Exact dimer ground states of a spin-½ chain with two dimers per cell

Each cell n ∈ ℤ has spins aₙ, bₙ, cₙ and dₙ of length ½ (ħ = 1), in that order. With Tₙ = aₙ + bₙ and Uₙ = cₙ + dₙ,

H = D + λV, D = Σₙ [0.5 Tₙ² + 0.5 Uₙ²], V = Σₙ [cₙ·Tₙ₊₁ + dₙ·Tₙ₊₁ + dₙ·Tₙ + bₙ·Uₙ].

Singlets on these dimers have energy 0. Bracket the range −λ₋ ≤ λ ≤ λ₊ in which no state is lower.

Bounds are rounded outwards (lower ones down, upper ones up). Percentages come from the printed bounds.

If C is a spin, or a sum of spins, outside a dimer of total spin T, and has length at most ℓ, then −r T²/2 ≤ C·T ≤ ℓ T²/2, with r = 1 for ℓ = ½ and ℓ + 1 otherwise, the triplet being the worst case. H ≥ 0 as long as each dimer's term in D pays for its terms in λV.

For λ > 0, the terms of V, grouped by dimer, obey (cₙ₋₁ + dₙ₋₁ + dₙ)·Tₙ ≥ −(5/2) Tₙ²/2 and bₙ·Uₙ ≥ −Uₙ²/2, so λ₊ ≥ 2/5. H is also the sum of the translates of

0.175 T₁² + 0.325 T₂² + 0.5 U₁² + λ[c₁·T₂ + d₁·T₂ + d₁·T₁ + b₁·U₁],

which on a₁…b₂ first turns negative at |λ| = 0.6347 for total spin 0, 0.6089 for 1 and 1.2045 for 2 (and no sooner for any other), so λ₊ ≥ 0.608.

Any state with ⟨λV⟩ < 0 wins once |λ| > ⟨D⟩/|⟨V⟩|. Trial states that gained little or nothing are left out. As a product state that repeats every cell, couple b₁ with d₁ to a singlet, so that ⟨b₁·d₁⟩ = −3/4; likewise c₁ with a₂. Per cell this has ⟨D⟩ = 3/2 and ⟨V⟩ = −9/4, so λ₊ ≤ 2/3. Matrix-product states of bond dimension χ give λ₊ ≤ 1.8174/2.8388 ≤ 0.6403 (χ = 4) and 1.7581/2.7908 ≤ 0.63 (χ = 8). The shares printed above for a₁…b₂ are rounded, so its optimized bound below is higher. Sharing each term among its copies in a cluster, equally or optimally, gives these lower bounds on λ₊:

best cluster tried of each length | equal shares | optimized | short of 0.63 by | time
a₁…b₂ | 0.602 | 0.609 | 3.3% | 0.03 s
b₁…d₂ | 0.569 | 0.6119 | 2.9% | 0.04 s
a₁…d₂ | 0.462 | 0.612 | 2.9% | 0.06 s
b₁…b₃ | 0.541 | 0.6238 | 0.98% | 0.1 s
a₁…b₃ | 0.598 | 0.6255 | 0.71% | 0.2 s
b₁…d₃ | 0.5989 | 0.6260 | 0.63% | 1 s
c₁…b₄ | 0.545 | 0.6261 | 0.62% | 4 s

So 0.6261 ≤ λ₊ ≤ 0.63. The lower bound comes from the row c₁…b₄, and the upper from the state with χ = 8, by separate certificates that are not printed.

For λ < 0, the terms of −V, grouped by dimer, obey −(cₙ₋₁ + dₙ₋₁ + dₙ)·Tₙ ≥ −(3/2) Tₙ²/2 and −bₙ·Uₙ ≥ −(1/2) Uₙ²/2, so λ₋ ≥ 2/3. H is also the sum of the translates of

0.25 T₁² + 0.25 T₂² + 0.5 U₁² + λ[c₁·T₂ + d₁·T₂ + d₁·T₁ + b₁·U₁],

which on a₁…b₂ first turns negative at |λ| = 4.4673 for total spin 0, 1.3874 for 1, 1.0760 for 2 and 1.0000 for 3, so λ₋ ≥ 1.

As a product state that repeats every cell, point a₁, b₁, c₁, d₁ up. Per cell this has ⟨D⟩ = 2 and ⟨V⟩ = 2, so λ₋ ≤ 1. So λ₋ = 1 exactly.